Frustrating spins 1/2 and 1 on a 10-site fragment of the face-centred cubic lattice

Sites 1, 2, 3, 5, 6, 8, 9, 10 have spin s = 1/2; sites 4, 7 have spin s = 1. H = Σ J Sᵢ·Sⱼ over 22 bonds:
J = 1 on 1–4, 2–4, 2–7, 4–5, 4–6, 4–9, 5–7, 6–7, 7–9, 7–10
J = −1 on 1–2, 1–5, 2–6, 3–5, 5–9, 6–8, 6–10, 9–10
J = x on 1–3, 2–5, 6–9, 8–10
As x rises from 0, bound the first point x* at which the ground state's total spin changes.

Bounds are rounded outwards (lower ones down, upper ones up), and the intercepts and slopes of the states' lines are rounded up. Percentages come from the printed bounds.

Write H = A + xB. For x ≤ 0, Lieb–Mattis applies to the sublattices {1,2,3,5,6,8,9,10} and {4,7}, of spins 8×1/2 = 4 and 2×1 = 2, so S = 2. Let E be the lowest energy with S = 2, and F that of the other 6 sectors. Certified diagonalization (<0.1 s) gives, at x = 0:
S | multiplets | energy ≥ | slope ⟨B⟩ ≤
0 | 62 | −7.883 | −0.135
1 | 145 | −8.419 | 0.535
2 | 145 | −8.718 | 0.919
3 | 91 | −7.026 | 0.925
4 | 37 | −4.543 | 0.955
5 | 9 | −1.217 | 0.982
The one sector left out has energy ≥ 2.999.

Split B into solvable pieces:
  S₁·S₃ ≥ −(1/2)×(1/2 + 1) = −0.75; likewise S₈·S₁₀
  S₂·S₅ ≥ −(1/2)×(1/2 + 1) = −0.75; likewise S₆·S₉
So B ≥ −2×0.75 − 2×0.75 = −3. By Weyl, F ≥ −8.419 − 3x while E's state at x = 0 gives E ≤ −8.717 + 0.919x, so x* ≥ 0.298/3.919 ≥ 0.0760.

E and F are concave, so they lie above their chords and below their states' lines ⟨A⟩ + x⟨B⟩. The spin holds while one of E's lines is under F's chords, and has changed once one of F's lines is under E's chords. A coarse scan first finds the spin changed at x = 1, so start there.
x = 1: E ≥ −7.851 with line −8.637 + 0.787x, and F ≥ −8.368 (S = 0) with line −7.674 − 0.693x.
  −8.717 + 0.919x minus F's chord is −0.298 at 0 and 0.57 at 1, so x* ≥ 1×0.298/0.868 ≥ 0.34.
  −7.674 − 0.693x minus E's chord is 1.044 at 0 and −0.516 at 1, so x* ≤ 1×1.044/1.56 ≤ 0.67.
x = 0.5: E ≥ −8.269 with line −8.705 + 0.874x, and F ≥ −8.193 (S = 1) with line −8.378 + 0.372x.
  [0, 0.5] is safe: at worst, at 0.5, −8.268 < −8.193.
  −8.705 + 0.874x minus F's chord is −0.075 at 0.5 and 0.537 at 1, so x* ≥ 0.5 + 0.5×0.075/0.612 ≥ 0.56.
x = 0.7: E ≥ −8.097 with line −8.688 + 0.847x, and F ≥ −8.173 (S = 0) with line −7.748 − 0.605x.
  −8.705 + 0.874x minus F's chord is −0.075 at 0.5 and 0.0798 at 0.7, so x* ≥ 0.5 + 0.2×0.075/0.1548 ≥ 0.596.
  −7.748 − 0.605x minus E's chord is 0.2185 at 0.5 and −0.0745 at 0.7, so x* ≤ 0.5 + 0.2×0.2185/0.293 ≤ 0.650.
x = 0.62: E ≥ −8.165 with line −8.696 + 0.859x, and F ≥ −8.151 (S = 1) with line −8.358 + 0.336x.
  [0.5, 0.62] is safe: at worst, at 0.62, −8.163 < −8.151.
  −8.696 + 0.859x minus F's chord is −0.01242 at 0.62 and 0.0783 at 0.7, so x* ≥ 0.62 + 0.08×0.01242/0.09072 ≥ 0.630.
  −7.748 − 0.605x minus E's chord is 0.0419 at 0.62 and −0.0745 at 0.7, so x* ≤ 0.62 + 0.08×0.0419/0.1164 ≤ 0.649.
x = 0.66: E ≥ −8.1305 with line −8.693 + 0.8526x, and F ≥ −8.1484 (S = 0) with line −7.7584 − 0.5906x.
  −8.693 + 0.8526x minus F's chord is −0.013388 at 0.62 and 0.018116 at 0.66, so x* ≥ 0.62 + 0.04×0.013388/0.031504 ≥ 0.636.
  −7.7584 − 0.5906x minus E's chord is 0.040428 at 0.62 and −0.017696 at 0.66, so x* ≤ 0.62 + 0.04×0.040428/0.058124 ≤ 0.648.
x = 0.64: E ≥ −8.1476 with line −8.695 + 0.8555x, and F ≥ −8.1439 (S = 1) with line −8.3545 + 0.3293x.
  [0.62, 0.64] is safe: at worst, at 0.64, −8.147 < −8.144.
  −8.695 + 0.8555x minus F's chord is −0.00358 at 0.64 and 0.01803 at 0.66, so x* ≥ 0.64 + 0.02×0.00358/0.02161 ≥ 0.6433.
  −8.3545 + 0.3293x minus E's chord is 0.003852 at 0.64 and −0.006662 at 0.66, so x* ≤ 0.64 + 0.02×0.003852/0.010514 ≤ 0.6474.
x = 0.65: E ≥ −8.139 with line −8.694 + 0.8541x, and F ≥ −8.1425 (S = 0) with line −7.761 − 0.5868x.
  −8.695 + 0.8555x minus F's chord is −0.00358 at 0.64 and 0.003575 at 0.65, so x* ≥ 0.64 + 0.01×0.00358/0.007155 ≥ 0.6450.
  −8.3545 + 0.3293x minus E's chord is 0.003852 at 0.64 and −0.001455 at 0.65, so x* ≤ 0.64 + 0.01×0.003852/0.005307 ≤ 0.6473.

So 0.6450 ≤ x* ≤ 0.6473. The width is 0.36% of the lower end, and Weyl's bound reached 12% of that end. To first order in x, S = 1 would cross at (−8.419 + 8.718)/(0.919 − 0.535) ≈ 0.779. Classical spins start to cant near 0.698. Further diagonalization finds a ground state with S = 0 at x = 0.649, 1, 1.5, 2, 3, 5 and 10.